13 spin-polarized electrons on Haldane's sphere at 2l = 36 with V₁ and V₃ repulsion

N = 13 spin-polarized electrons share the 37 orbitals of one Landau level on a sphere, a finite shell with l = 18. That is the value 2l = 3 N − 3 of Laughlin's ν = 1/3 state. With n_m the number of pairs of angular momentum 2l − m (m odd), and Haldane's pseudopotentials V_m as coefficients,
H = n₁ + 0.25 n₃.
Bound the ground-state energy E.

Bounds are rounded outwards (lower ones down, upper ones up), and the certificate's constant down. Gaps come from the printed numbers.

The 18 numbers n_m ≥ 0 sum to 78. Spread evenly over the pair states they give 10.28, the mean energy of all 3.6×10⁹ states. The occupations 1000000111110000000000011111100000001 of the L_z orbitals give E ≤ 5.50. An unrestricted determinant (0.4 s) gives E ≤ 4.58. Gaps to the best upper bound are given as shares of the 5.70 gained below that mean.

Minimizing ⟨H⟩ over mean n_m, under conditions that every state obeys, bounds E from below. The rank-k density multipole has the square G_k = 13 + 2 Σ R_k(m) n_m ≥ 0, where the 6j symbol in R_k(m) = 37(−1)^m{18 18 36−m; 18 18 k} makes it a polynomial in x = (36 − m)(37 − m)/684 − 1: R₁ = x, R₂ = (684 x² + x − 228)/455.
The G_k with k ≤ 3 leave the bound at the trivial 0.
With G₁, …, G₄ alone, the minimum 0.87 has n₃ ≈ 3.50, n₅ ≈ 31.01, n₁₅ ≈ 6.32, n₁₇ ≈ 29.70 and n₃₅ ≈ 7.48, where R₄ ≈ −0.435, −0.218, 0.035, −0.191, 0.971 and G₁ = G₂ = G₃ = G₄ = 0. Dually, with rounded multipliers, every V_m ≥ 0.1325 + 0.3979 R₁ + 0.4906 R₂ + 0.3962 R₃ + 0.1721 R₄, and Σ R_k n_m ≥ −6.5, so E ≥ 78·0.1325 − 6.5·1.4568 ≥ 0.86.
With G₁, …, G₅ alone, the minimum 1.15 has n₃ ≈ 4.61, n₅ ≈ 28.85, n₁₅ ≈ 22.23, n₁₇ ≈ 10.92, n₂₇ ≈ 1.76 and n₂₉ ≈ 9.64, where R₅ ≈ −0.279, 0.176, −0.343, −0.211, 0.220, −0.080 and G₁ = G₂ = G₃ = G₄ = G₅ = 0. Dually, again with rounded multipliers, every V_m ≥ 0.1654 + 0.4492 R₁ + 0.5712 R₂ + 0.4740 R₃ + 0.2488 R₄ + 0.0654 R₅, so E ≥ 78·0.1654 − 6.5·1.8086 ≥ 1.14.
With G₁, …, G₈ alone, the minimum 1.17 has n₃ ≈ 4.69, n₅ ≈ 28.66, n₁₅ ≈ 26.04, n₁₇ ≈ 4.86, n₂₃ ≈ 1.50, n₂₅ ≈ 8.00 and n₃₅ ≈ 4.26, where R₈ ≈ 0.339, −0.145, −0.260, −0.228, 0.263, −0.034, 0.895 and G₁ = G₂ = G₃ = G₄ = G₅ = G₈ = 0.
With G₁, …, G₁₀ alone, the minimum 1.20 has n₃ ≈ 4.81, n₅ ≈ 28.36, n₁₃ ≈ 3.90, n₁₅ ≈ 20.99, n₁₉ ≈ 6.36, n₂₁ ≈ 5.59, n₂₉ ≈ 0.0132 and n₃₁ ≈ 7.98, where R₉ ≈ 0.232, −0.292, −0.268, −0.041, 0.213, −0.100, 0.416, 0.220 and G₁ = G₂ = G₃ = G₄ = G₅ = G₈ = G₉ = 0.
Each row gives the bound, and the multipole that its minimum violates most, both from unrounded n_m.
conditions | E ≥ | gap | worst multipole | time
G_k, k ≤ 3 | 0.00 | 80% | G₄ = −28 | <1 ms
G_k, k ≤ 4 | 0.87 | 65% | G₁₇ = −21 | 1 ms
G_k, k ≤ 5 | 1.15 | 60% | G₈ = −18 | 2 ms
G_k, k ≤ 6 | 1.15 | 60% | G₈ = −18 | 2 ms
G_k, k ≤ 8 | 1.17 | 60% | G₁₉ = −13 | 3 ms
G_k, k ≤ 10 | 1.20 | 59% | G₁₆ = −10 | 4 ms
G_k, k ≤ 12 | 1.20 | 59% | G₁₆ = −10 | 10 ms
G_k, k ≤ 16 | 1.20 | 59% | G₁₇ = −4.4 | 20 ms
G_k, k ≤ 20 | 1.35 | 57% | G₂₉ = −1.6 | 40 ms
G_k, k ≤ 28 | 1.35 | 57% | G₂₉ = −1.6 | 0.1 s
G_k, k ≤ 36 | 1.35 | 57% | all ≥ 0 | 1 s

A rounded certificate for the full linear program subtracts
0.1823 G₁ + 0.2054 G₂ + 0.151 G₃ + 0.0684 G₄ + 0.013 G₅ + 0.0005 G₉ + 0.0209 G₁₆ + 0.0384 G₁₇ + 0.0448 G₁₈ + 0.0307 G₁₉ + 0.0035 G₂₉
from H, leaving the constant −9.8657 and pair energies ≥ 0.1437. So E ≥ 78·0.1437 − 9.8657 ≥ 1.34. The best trial state's excess of 3.24 over that sits, by unrounded values, in n₁ (18%), G₃ (17%), G₂ (13%), G₄ (12%), G₁₈ (9%) and G₁₇ (8%), with the other 23% in smaller terms. The unrounded certificate, which isn't printed, proves the stronger 1.35.

For cubic O, O†O + OO† has no three-body part, so it constrains the n_m too. Its positivity for O = a†a†a† (T1: 49 blocks up to 6×6, 0.1 s) gives 1.36 (gap 56%). Adding O = a†a†a (T2: 53 blocks up to 18×18, 0.4 s) gives 2.81 (gap 31%). In all, 2.81 ≤ E ≤ 4.58, with the lower bound from the run with T2, whose own certificate isn't printed.

The mean n_m for m ≤ 19 at each optimum, and the structure factor from all the unrounded n_m (uncertified):
m | x | spread evenly | linear program | + T1, T2 | best trial
1 | 0.84 | 8.32 | 0 | 0.00 | 2.28
3 | 0.64 | 7.85 | 5.43 | 11.24 | 9.19
5 | 0.45 | 7.38 | 25.80 | 12.79 | 11.30
7 | 0.27 | 6.91 | 2.94 | 6.20 | 7.35
9 | 0.11 | 6.44 | 0 | 4.02 | 4.47
11 | −0.05 | 5.97 | 0 | 4.32 | 4.47
13 | −0.19 | 5.50 | 2.79 | 6.65 | 5.71
15 | −0.32 | 5.04 | 15.84 | 6.02 | 6.57
17 | −0.44 | 4.57 | 7.76 | 6.74 | 6.31
19 | −0.55 | 4.10 | 6.93 | 4.42 | 5.12
G_k/13 for k = 1, …, 12, linear program: 0, 0, 0, 0, 0, 3.84, 1.57, 0.16, 0, 1.14, 0.65, 1.68.
+ T1, T2: 0.00, 0.03, 0.09, 0.22, 0.61, 1.93, 1.56, 1.10, 0.95, 0.91, 0.90, 0.84.
Best trial: 0.05, 0.15, 0.29, 0.42, 0.61, 1.78, 1.13, 0.88, 0.87, 0.89, 0.86, 0.83.

Adding ⟨H⟩ ≤ 4.58 and extremizing each quantity proves that every ground state has ⟨n₁⟩ ≤ 4.33, 1.03 ≤ ⟨n₃⟩ ≤ 18.32, 3.51 ≤ ⟨G₆⟩ ≤ 39.50 and G₁ ≤ 8.30. As L(L + 1) = 342 G₁, its angular momentum is L ≤ 52, out of a possible 156.